The ground-state spin of spins 1 on a square orthobicupola

All 16 sites have spin s = 1. H = Σ J Sᵢ·Sⱼ over 32 bonds:
J = 1 on the path 1–2–…–8, 1–8, 1–9, 1–13, 2–9, 2–13, 3–10, 3–14, 4–10, 4–14, 5–11, 5–15, 6–11, 6–15, 7–12, 7–16, 8–12, 8–16, 9–10, 9–12, 10–11, 11–12, 13–14, 13–16, 14–15, 15–16
Without diagonalizing, which total spin from 0 to 16 has the least energy E(S)? M is the total Sᶻ.

Bounds are rounded outwards (lower ones down, upper ones up). Differences and the percentage come from the printed bounds.

Lieb–Mattis fails on the loop 1–2–9–1, with its 3 antiferromagnetic bonds. A best collinear state turns 3, 4, 7, 8, 9, 11, 13, 15 down and frustrates 1–2, 3–4, 5–6, 7–8, for an energy −32 + 2×4 = −24 and |M| = 0.

S(A) sums the spins on the sites A, and a ⊗ b → c gives the sizes of two spins and of their sum. In a coupled state Sᵢ acts as gᵢS(A) (projection theorem), with g = 1 at first. Joining A to B adds the energy K times the product S(A)·S(B), where K = Σ J gᵢgⱼ over the bonds between them:
  Align S(1,12,16) to 3: g = 1/3.
  Align S(3,9,13) to 3: g = 1/3.
  Align S(5,10,14) to 3: g = 1/3.
  Align S(7,11,15) to 3: g = 1/3.
  S(1,12,16) with S₈, 3 ⊗ 1 → 2: product (6 − 12 − 2)/2 = −4, K = 3×1×(1/3) = 1, energy −4; g scales by (12 − 4)/6 = 4/3 and −1/3.
  S₆ with S(7,11,15), 1 ⊗ 3 → 2: product (6 − 2 − 12)/2 = −4, K = 3×1×(1/3) = 1, energy −4; g scales by (2 − 4)/6 = −1/3 and 4/3.
  S₂ with S(3,9,13), 1 ⊗ 3 → 2: product (6 − 2 − 12)/2 = −4, K = 3×1×(1/3) = 1, energy −4; g scales by (2 − 4)/6 = −1/3 and 4/3.
  S₄ with S(5,10,14), 1 ⊗ 3 → 2: product (6 − 2 − 12)/2 = −4, K = 3×1×(1/3) = 1, energy −4; g scales by (2 − 4)/6 = −1/3 and 4/3.
  S(2,3,9,13) with S(6,7,11,15), 2 ⊗ 2 → 4: product (20 − 6 − 6)/2 = 4, K = 0, energy 0; g scales by 1/2 and 1/2.
  S(1,8,12,16) with S(4,5,10,14), 2 ⊗ 2 → 4: product (20 − 6 − 6)/2 = 4, K = 0, energy 0; g scales by 1/2 and 1/2.
  S(1,4,5,8,10,12,14,16) with S(2,3,6,7,9,11,13,15), 4 ⊗ 4 → 0: product (0 − 20 − 20)/2 = −20, K = 4×1×(−1/6)×(2/9) + 16×1×(2/9)×(2/9) = 52/81, energy −1040/81.
So min E ≤ −4×4 − 1040/81 = −2336/81, with S = 0. A matrix-product state certifies E(0) ≤ −30.768. Any sector with a lower bound above that is out.

Split H − 4M into solvable pieces and their symmetry images, whose minima add up to a lower bound. M′ is a piece's own M:
  0.25 S(1,2,9)² − M′ is least at spin 1: 0.25×2 − 1×1 = −0.5 [8 images]
  0.5 S(1,12)·S(8,9) − M′ is least at 2 ⊗ 2 → 1: 0.5×(−5) − 1×1 = −3.5 [8 images]
  0.5 S(9,11)·S(10,12) − M′ is least at 2 ⊗ 2 → 1: 0.5×(−5) − 1×1 = −3.5; likewise S(13,15)·S(14,16)
Bonds in several pieces get their full J: 2×0.5 = 1 on 1–2, 1–8, 1–9, 9–10 (and bonds equivalent by symmetry). The pieces' fields total 4×1 = 4 on every site. Subtract the squares' s(s+1) terms, 12. The sum is −8×0.5 − 8×3.5 − 2×3.5 − 12 = −51, so at M = S, E(S) ≥ −51 + 4S. That reaches −30.768 at S ≈ 5.06, and excludes S ≥ 6.

A moment bound minimizes ⟨H⟩ requiring only ⟨O†O⟩ ≥ 0 for spin polynomials O of a given degree (at degree 3, scalars and vectors on connected sites), and that S² acts as S(S+1) in the moments used. Optimality adds two facts about a sector's lowest state: ⟨[H, Sᵢ·Sⱼ×Sₖ]⟩ = 0, and ⟨[O, [H, O]]⟩ ≥ 0 for O = Σ c Sᵢ·Sⱼ. Certified bounds on E(S) (costs are for S = 0), with a dash where one wasn't run:
S | multiplets | degree 1 (15 moments, <0.1 s) ≥ | degree 2 (568, 1 s) ≥ | + optimality (568, 3 s) ≥ | + degree 3 (3393, 42 s) ≥ | trial ≤
0 | 227,475 | −48.001 | −31.172 | −31.091 | −30.835 | −30.768
1 | 625,992 | −47.584 | −30.725 | −30.649 | −30.397 | −30.274
2 | 877,320 | −46.750 | −29.816 | – | – | –
3 | 945,504 | −45.497 | −28.450 | – | – | –
4 | 854,880 | −43.823 | −26.624 | – | – | –
5 | 669,240 | −41.726 | −24.331 | – | – | –
The spins not listed are already excluded.

Degree 1 removes none; degree 2 removes S = 1 to 5. E(0) is enclosed to 0.067 (0.22% of 30.768). So the ground state has S = 0, as the collinear state suggests. The lowest level of another spin lies between −30.397 + 30.768 = 0.371 and −30.274 + 30.835 = 0.561 higher. In H − hM, no higher spin crosses before h = 0.371.

Uncertified, symmetrized ⟨Sᵢ·Sⱼ⟩ at S = 0 in the last relaxation (trial state in brackets), for one bond of each symmetry class: 0.65 (0.68) on 1–2, −1.50 (−1.49) on 1–8, −1.13 (−1.14) on 1–9, −1.17 (−1.17) on 9–10.